Stability against breakup of charges (+2, +1, −1, −1) of masses (5, 3, 3, 1)

Four point charges move in continuous three-dimensional space, with H = Σ pᵢ²/2mᵢ + Σᵢ<ⱼ qᵢqⱼ/rᵢⱼ and ħ = 1. Particles 1 to 4 have charges +2, +1, −1, −1 and masses 5, 3, 3, 1. E is the bottom of the spectrum, at zero total momentum. Labels such as 13 name groups of particles. Is there a bound state, and by how much?

All bounds are rounded outwards (lower ones down, upper ones up). Percentages come from the printed numbers and, except the first trial function's, are rounded down.

By the HVZ theorem the continuum starts at the lowest breakup into two fragments. A trial energy proves binding only against lower bounds on those. A fragment with no attraction counts as 0, and a pair with attraction −g/r and ν = 1/mᵢ + 1/mⱼ has −g²/(2ν). Triples are bounded below by a verified local energy (Barta) or by their pairs. Upper bounds come from Gaussians or from their own breakups. Rounded outwards:
13: g = 2, ν = 8/15, energy −3.75
14: g = 2, ν = 1.2, energy [−1.6667, −1.6666]
23: g = 1, ν = 2/3, energy −0.75
24: g = 1, ν = 4/3, energy −0.375
123: [−3.7547, −3.7500], not shown to be below its pair 13
124: [−1.6689, −1.6666], not shown to be below its pair 14
134: [−4.2660, −4.2562], at least 13% below its pair 13
234: [−0.7513, −0.7500], not shown to be below its pair 23

The breakups are:
fragments | their charges | energy
134 + 2 | 0, +1 | [−4.2660, −4.2562]
13 + 24 | +1, 0 | −4.125
123 + 4 | +2, −1 | [−3.7547, −3.7500]
14 + 23 | +1, 0 | [−2.4167, −2.4166]
124 + 3 | +2, −1 | [−1.6689, −1.6666]
234 + 1 | −1, +2 | [−0.7513, −0.7500]
12 + 34 | +3, −2 | 0
The lowest is 134 + 2.

A first trial function is exp(−Σ aᵢⱼrᵢⱼ²), with a₁₃ = 3.9, a₁₄ = 0.23, a₂₃ = 0.0043, a₂₄ = 0.0011 and the rest zero. Its kinetic energy is (3/2)Σaν ≈ (3/2)(3.9 × 8/15 + 0.23 × 1.2 + 0.0043 × 2/3 + 0.0011 × 4/3) ≈ 3.54. Each ⟨1/r⟩ is √(8/(πΩ)), where Ω is the pair's resistance in a network of conductances aᵢⱼ: Ω₁₂ = 185.5, Ω₁₃ = 0.2564, Ω₁₄ = 4.331, Ω₂₃ = 185.4, Ω₂₄ = 188.1, Ω₃₄ = 4.586. The potential energy is 2 × 0.1172 − 2 × 3.151 − 2 × 0.7668 − 0.1172 − 0.1164 + 0.7452 ≈ −7.09. The total, about −3.55, is 17% short of −4.2660.

Sums of such Gaussians, with every aᵢⱼ locally optimized as a random search adds terms, under a growing cap on their widths, give in ball arithmetic the upper bounds U. Margins are relative, and rounded down.
Gaussians | U | margin below −4.2660 | below −4.2562 (no proof) | seconds
1 | −3.56 | −16.6% | −16.4% | 0.06
3 | −4.10 | −3.90% | −3.67% | 0.2
8 | −4.23 | −0.844% | −0.616% | 0.5
20 | −4.2551 | −0.256% | −0.0259% | 1.3
60 | −4.2562 | −0.230% | 0% | 2.7
200 | −4.2572 | −0.207% | 0.0234% | 9.9

The best U is 0.0010 below the fragments' own upper bound, but two upper bounds prove nothing. Binding stays unproved until 134 + 2 can be shown to lie above −4.2572. A separate splitting of H into triples gives E ≥ −4.327, so the binding energy is at most 0.0708.

In the last trial state (⟨1/r⟩ is rounded so as to raise the energy, and ⟨r⟩ is uncertified):
pairs | qᵢqⱼ | ⟨1/r⟩ | ⟨r⟩ | ⟨r⟩ of the pair alone
12 | +2 | 0.17083 | 9.64 | –
13 | −2 | 3.6820 | 0.411 | 0.400
14 | −2 | 1.0062 | 1.58 | 0.900
23 | −1 | 0.17141 | 9.64 | 1.00
24 | −1 | 0.20460 | 9.56 | 2.00
34 | +1 | 0.89647 | 1.63 | –